Pairing of 14 active neutrons in the orbits above ⁴⁰Ca: quasi-spin bounds

Above a frozen core, the model keeps five levels (f7/2, p3/2, p1/2, f5/2, g9/2) at ε = 0, 2.1, 4, 6.5, 8.5 MeV, with room for Ω = 4, 2, 1, 3, 5 time-reversed pairs. All 14 neutrons are paired (seniority 0). With p_j pairs in level j, and S₊ = Σ S_j₊ creating a pair in any state,
H = 4.2 p₂ + 8 p₃ + 13 p₄ + 17 p₅ − G S₊S₋, G = 1.5 MeV.
Bound the lowest energy E in this sector.

Bounds are rounded outwards (lower ones down, upper ones up), and the terms that go into them to the safe side. Gaps come from the printed numbers, unless stated otherwise.

The levels are quasi-spins 2, 1, 1/2, 3/2, 5/2, with S_j₊S_j₋ = p_j(Ω_j − p_j + 1). The Fermi sea p = (4, 2, 1, 0, 0) gives E ≤ 16.4 − 1.5·(4·1 + 2·1 + 1·1) = 5.9. The total quasi-spin is ≤ 15/2, so its Casimir gives S₊S₋ ≤ 7·9 = 63 and E ≥ 16.4 − 1.5·63 = −78.1. The state φ that attains 63 fills each level to 7/15, and has energy (7/15)·140.4 − 94.5 ≤ −28.9.

Cauchy–Schwarz. With weights w = 0.28, 0.16, 0.11, 0.19, 0.26 of sum 1, S₊S₋ ≤ Σ S_j₊S_j₋/w_j, so H ≥ Σ f_j(p_j) with convex f_j:
f₁ = −(1.5/0.28) p(5 − p), increments −21.4, −10.7, 0, 10.7
f₂ = 4.2 p − (1.5/0.16) p(3 − p), increments −14.6, 4.2
f₃ = 8 p − (1.5/0.11) p(2 − p), increments −5.6
f₄ = 13 p − (1.5/0.19) p(4 − p), increments −10.7, 5.1, 20.9
f₅ = 17 p − (1.5/0.26) p(6 − p), increments −11.8, −0.3, 11.2, 22.8, 34.3
The 7 smallest increments end at −0.3 (next: 0) and give p = (2, 1, 1, 1, 2), so E ≥ −32.15 − 14.55 − 5.64 − 10.69 − 12.16 ≥ −75.2.

Schur complement. The state φ draws 7 of 15 places without replacement, so its energy variance is (7·8/14)·[2051.28/15 − (140.4/15)²] ≤ 196.57. Orthogonal to φ the quasi-spin is ≤ 13/2, so S₊S₋ ≤ 6·8 and H ≥ 16.4 − 1.5·48 = −55.6. The lower root of (−28.98 − E)(−55.6 − E) = 196.57 gives E ≥ −61.7.

Barta. No off-diagonal element of H is positive, so E is at least the least local energy Hψ/ψ of any ψ > 0. With the amplitude Π x_j^p_j on each placement of the 7 pairs, Hψ/ψ = Σ 2ε_j p_j − G[7 + (Σ p_j/x_j)(Σ (Ω_j − p_j) x_j)]. For x = 1, 0.91, 0.77, 0.58, 0.51, the five lowest of the 101 fillings p and the highest are
(4, 2, 1, 0, 0): 16.4 − 1.5·(7 + (1072/143)·4.29) ≥ −42.34
(4, 2, 0, 1, 0): 21.4 − 1.5·(7 + 7.922·4.48) ≥ −42.34
(4, 0, 0, 3, 0): 39 − 1.5·(7 + 9.1725·5.14) ≥ −42.22
(0, 0, 0, 3, 4): 107 − 1.5·(7 + 13.0156·7.1) ≥ −42.12
(0, 0, 0, 2, 5): 111 − 1.5·(7 + 13.2522·7.17) ≥ −42.03
(0, 2, 1, 0, 4): 84.4 − 1.5·(7 + 11.3397·6.25) ≥ −32.41
So E ≥ −42.34.

Two-level pieces. Write H as a sum of four pieces, each with one step of the spectrum and a share of G, so that E is at least the sum of their minima. With q pairs above level k, a piece is tridiagonal in q, for two quasi-spins that Perron–Frobenius makes maximal.
k | piece | quasi-spins | q | lowest ≥
1 | 4.2 q − 0.33 S₊S₋ | 2, 11/2 | 3 to 7 | −1.96
2 | 3.8 q − 0.36 S₊S₋ | 3, 9/2 | 1 to 7 | −9.31
3 | 5 q − 0.48 S₊S₋ | 7/2, 4 | 0 to 7 | −15.06
4 | 4 q − 0.33 S₊S₋ | 5, 5/2 | 0 to 5 | −14.20
Piece 1 has diagonal (2.37, 4.26, 7.47, 12, 17.85) and off-diagonal −0.33·(√128, √210, √216, √140). Shifted by 1.96, its pivots are 4.33, 3.00, 1.81, 0.957, 3.9 > 0.
Piece 2 has diagonal (−1.6, −1.76, −0.48, 2.24, 6.4, 12, 19.04) and off-diagonal −0.36·(√96, √210, √288, √300, √240, √126). Shifted by 9.31, its pivots are 7.71, 5.94, 4.25, 2.76, 1.61, 2.03, 20 > 0.
Piece 4 has diagonal (−9.24, −7.55, −4.54, −0.21, 5.44, 12.41) and off-diagonal −0.33·(√140, √240, √270, √224, √120). Shifted by 14.20, its pivots are 4.96, 3.58, 2.35, 1.49, 3.24, 23 > 0.
Summing all four, E ≥ −40.53.

The projected BCS state (S₁₊ + 0.83 S₂₊ + 0.69 S₃₊ + 0.55 S₄₊ + 0.46 S₅₊)⁷|0⟩/7! has a squared norm of about 36.1, the t⁷ coefficient of (1 + t)⁴ (1 + 0.6889 t)² (1 + 0.4761 t) (1 + 0.3025 t)³ (1 + 0.2116 t)⁵. It has ⟨p⟩ ≈ 2.74, 1.19, 0.495, 1.13, 1.45 and, from unrounded values, Σ 2ε_j⟨p_j⟩ ≤ 48.2573 and ⟨S₊S₋⟩ ≥ 57.27964, so E ≤ 48.2573 − 1.5·57.27964 ≤ −37.662. Barta's least and greatest local energies Hψ/ψ for a converged ψ > 0 (101 components, 20 ms) give −37.677 ≤ E ≤ −37.676, with ⟨p⟩ ≈ 2.74, 1.19, 0.498, 1.12, 1.45. That upper bound is a gain of 43.576 MeV on the sea, of which this projected state misses 0.032%.

The column G = 1.5 gives the gap from each lower bound above to −37.676, as a share of that gain. The other two use their own gains, and retuned, unrounded bounds.
method | G = 0.375 | G = 1.5 | G = 6 | time
Casimir | 1601% | 93% | 16% | <1 ms
Cauchy–Schwarz | 367% | 86% | 55% | 40 ms
Schur | 1480% | 55% | 0.75% | <1 ms
Barta | 238% | 11% | 0.48% | 40 ms
two-level pieces | 197% | 6.5% | 0.25% | 60 ms